The Neumann gap of a polyomino of 15 squares

· · A · · ·
· B C D · ·
· E F G H I
J K L M · ·
N O · · · ·

With ∂ψ/∂n = 0 on the boundary of these 15 unit squares, the continuum −∇² has λ₁ = 0. Bound λ₂. Where does the comparison with a graph lose?

Bounds are rounded outwards (lower ones down, upper ones up). Widths come from the printed bounds.

Let m be the mean of ψ on a square. Over adjacent pairs, Σ(m − m′)² ≤ ∫|∇ψ|², and the variance within the squares is at most ∫|∇ψ|²/π². Adding the variances between and within them gives 1/λ₂ ≤ 1/a + 1/π², where a is the gap of the squares' graph Laplacian.

Dropping BE, DG, KL, LM and NO leaves a tree. Join every pair of squares by its path. By Cauchy–Schwarz, 15/a is at most the largest total length of the paths through one link.

link | smaller side | sizes | each side's summed distances to it | total length
EF | EJKNO | 5, 10 | 8, 16 | 5×10 + 10×8 + 5×16 = 210
EK | JKNO | 4, 11 | 4, 26 | 4×11 + 11×4 + 4×26 = 192
FG | GHIM | 4, 11 | 4, 21 | 4×11 + 11×4 + 4×21 = 172
CF | ABCD | 4, 11 | 3, 22 | 4×11 + 11×3 + 4×22 = 165
JK | JN | 2, 13 | 1, 38 | 2×13 + 13×1 + 2×38 = 115
GH | HI | 2, 13 | 1, 33 | 2×13 + 13×1 + 2×33 = 105
JN | N | 1, 14 | 0, 51 | 14 + 51 = 65
HI | I | 1, 14 | 0, 46 | 14 + 46 = 60
KO | O | 1, 14 | 0, 40 | 14 + 40 = 54
AC | A | 1, 14 | 0, 35 | 14 + 35 = 49
BC | B | 1, 14 | 0, 35 | 14 + 35 = 49
CD | D | 1, 14 | 0, 35 | 14 + 35 = 49
GM | M | 1, 14 | 0, 35 | 14 + 35 = 49
FL | L | 1, 14 | 0, 28 | 14 + 28 = 42

So a ≥ 1/14 and λ₂ ≥ 0.0709. The full Laplacian has the diagonal (1, 2, 4, 2, 3, 4, 4, 2, 1, 2, 4, 3, 2, 2, 2). With 0.245 taken off it, the pivots are 0.755, 1.76, 1.86, 1.22, 1.93, 1.91, 1.51, 1.09, −0.161, 1.76, 3.10, 3.02, 2.68, 1.06, 0.0023. Only I's is negative, so a > 0.245 and λ₂ ≥ 0.239. From above, try a bilinear ψ with these corner values:

  ·   ·   5   5   ·   ·   ·
  ·   0   3   6   7   ·   ·
  ·  −2   0   5  10  19  23
−16 −10  −4   2   9  19  23
−17 −15 −10   1   4   ·   ·
−18 −17 −16   ·   ·   ·   ·

Summed from A to O, ∫|∇ψ|² = (24 + 76 + 124 + 76 + 328 + 256 + 244 + 544 + 96 + 166 + 364 + 532 + 220 + 28 + 166)/6 = 1622/3, ∫ψ² = (822 + 40 + 502 + 1798 + 736 + 148 + 1642 + 7582 + 15924 + 7648 + 3604 + 532 + 682 + 10114 + 7648)/36 = 29711/18 and ∫ψ = −1/4. Without its mean, ψ gives λ₂ ≤ 0.328. On triangles of diameter h, Crouzeix–Raviart elements with Liu's correction, and conforming linear ones, give these lower and upper bounds:

h | edges | lower | upper | width/upper | time
1 | 101 | 0.263 | 0.329 | 20% | 10 ms
1/2 | 382 | 0.282 | 0.307 | 8.1% | 20 ms
1/4 | 1484 | 0.2891 | 0.2986 | 3.2% | 40 ms
1/8 | 5848 | 0.2919 | 0.2956 | 1.3% | 0.2 s (also bounding λ₃ to λ₆)

Test each step on an accurate normalized trial state, of energy 0.2937 (uncertified). Its Σ(m − m′)² is 0.2442, which is 83% of that energy. Its means carry 97.8% of the norm, and their Rayleigh quotient on the graph is 0.250, against a ≈ 0.245. The largest jumps in m are 0.20 at GH, 0.18 at KL, 0.15 at HI and 0.15 at LM.